Temple and Schur bounds for Fe₂Cr₂ as an open chain of 4

Sites 1, 4 are Fe³⁺ (s = 5/2); sites 2, 3 are Cr³⁺ (s = 3/2). H = Σ J Sᵢ·Sⱼ over 3 bonds (model values, cm⁻¹):
J = 30 on 1–2, 3–4
J = 8 on 2–3
Bound E(S), the lowest energy of total spin S, and find the ground state's spin.

Bounds are rounded outwards (lower ones down, upper ones up), and the terms of Schur's sum are rounded up. Errors and differences come from the printed numbers.

With S(…) summing spins, H is H₀ = 30 S₁·S₂ + 30 S₃·S₄ plus V = 8 S₂·S₃. If S(1,2) and S(3,4) have spins a and b, H₀ has Kambe's levels ε = 15 a(a+1) + 15 b(b+1) − 375. Also 8 S₂·S₃ ≥ −8×(3/2)×(3/2 + 1) = −30.

By Weyl, a sector's nth level is at least its nth ε − 30; ρ is this bound for n = 2. Its first Kambe state has ⟨H⟩ = η ≥ E, where each bond of V adds J × projection factors × the dot product of the groups it joins. V's squared elements w to other states follow from 6j symbols, and only nonzero ones are listed. Temple gives E ≥ η − Σw/(ρ − η) if η < ρ. The Schur complement gives E ≥ L if L < ρ and Σ w/(ε − 30 − L) ≤ η − L.

S = 0, 4 multiplets: (a, b) = (1, 1) at ε = −315, (2, 2) at −195, (3, 3) at −15, (4, 4) at 225.
  η = −315 + 8×(−3/4)×(−3/4)×(−2) = −324, and ρ = −225.
  To (2, 2) at −195: w = 8²×1323/320 = 264.6
  Temple: E ≥ −324 − 264.6/99 ≥ −326.68.
  Schur: L = −326.61 works, as 264.6/101.61 ≤ 2.605 ≤ 2.61.

S = 1, 10 multiplets: (a, b) = (1, 1) at ε = −315, (1, 2) at −255, (2, 1) at −255, (2, 2) at −195, …
  η = −315 + 8×(−3/4)×(−3/4)×(−1) = −319.5, and ρ = −285.
  To (1, 2) at −255: w = 8²×189/256 = 47.25
  To (2, 1) at −255: w = 8²×189/256 = 47.25
  To (2, 2) at −195: w = 8²×3969/1280 = 198.45
  Temple: E ≥ −319.5 − 292.95/34.5 ≥ −328.00.
  Schur: L = −323.94 works, as 47.25/38.94 + 47.25/38.94 + 198.45/98.94 ≤ 1.214 + 1.214 + 2.006 = 4.434 ≤ 4.44.

S = 2, 14 multiplets: (a, b) = (1, 1) at ε = −315, (1, 2) at −255, (2, 1) at −255, (2, 2) at −195, …
  η = −315 + 8×(−3/4)×(−3/4) = −310.5, and ρ = −285.
  To (1, 2) at −255: w = 8²×1701/1280 = 85.05
  To (2, 1) at −255: w = 8²×1701/1280 = 85.05
  To (2, 2) at −195: w = 8²×9261/6400 = 92.61
  Temple: E ≥ −310.5 − 262.71/25.5 ≥ −320.81.
  Schur: L = −316.85 works, as 85.05/31.85 + 85.05/31.85 + 92.61/91.85 ≤ 2.6704 + 2.6704 + 1.0083 = 6.3491 ≤ 6.35.

Diagonalization certifies −326.03516 ≤ E(0) ≤ −326.03515. Errors from that upper end, relative to η − E ≈ −324 + 326.03515 = 2.03515, with Schur and Ritz keeping the lowest Kambe states exactly:
  Weyl: ≥ −345 (932%)
  Temple: ≥ −326.68 (32%)
  1 state: ≥ −326.61 (28%), ≤ −324 (100%)
  2 states: ≥ −326.03598 (0.041%), ≤ −326.024 (0.55%)
  3 states: ≥ −326.03516 (<0.01%), ≤ −326.03515 (<0.01%)
Second-order perturbation theory, −324 − 264.6/120 ≈ −326.21, is too low by 8.6% of η − E.

For other spins Weyl gives E(3) ≥ −285 from (1, 2), E(4) ≥ −225 from (2, 2), E(5) ≥ −135 from (2, 3), and no less for the rest. So S = 0 is lowest, by between −323.94 + 326.03515 = 2.09515 and −319.5 + 326.03516 = 6.53516 cm⁻¹.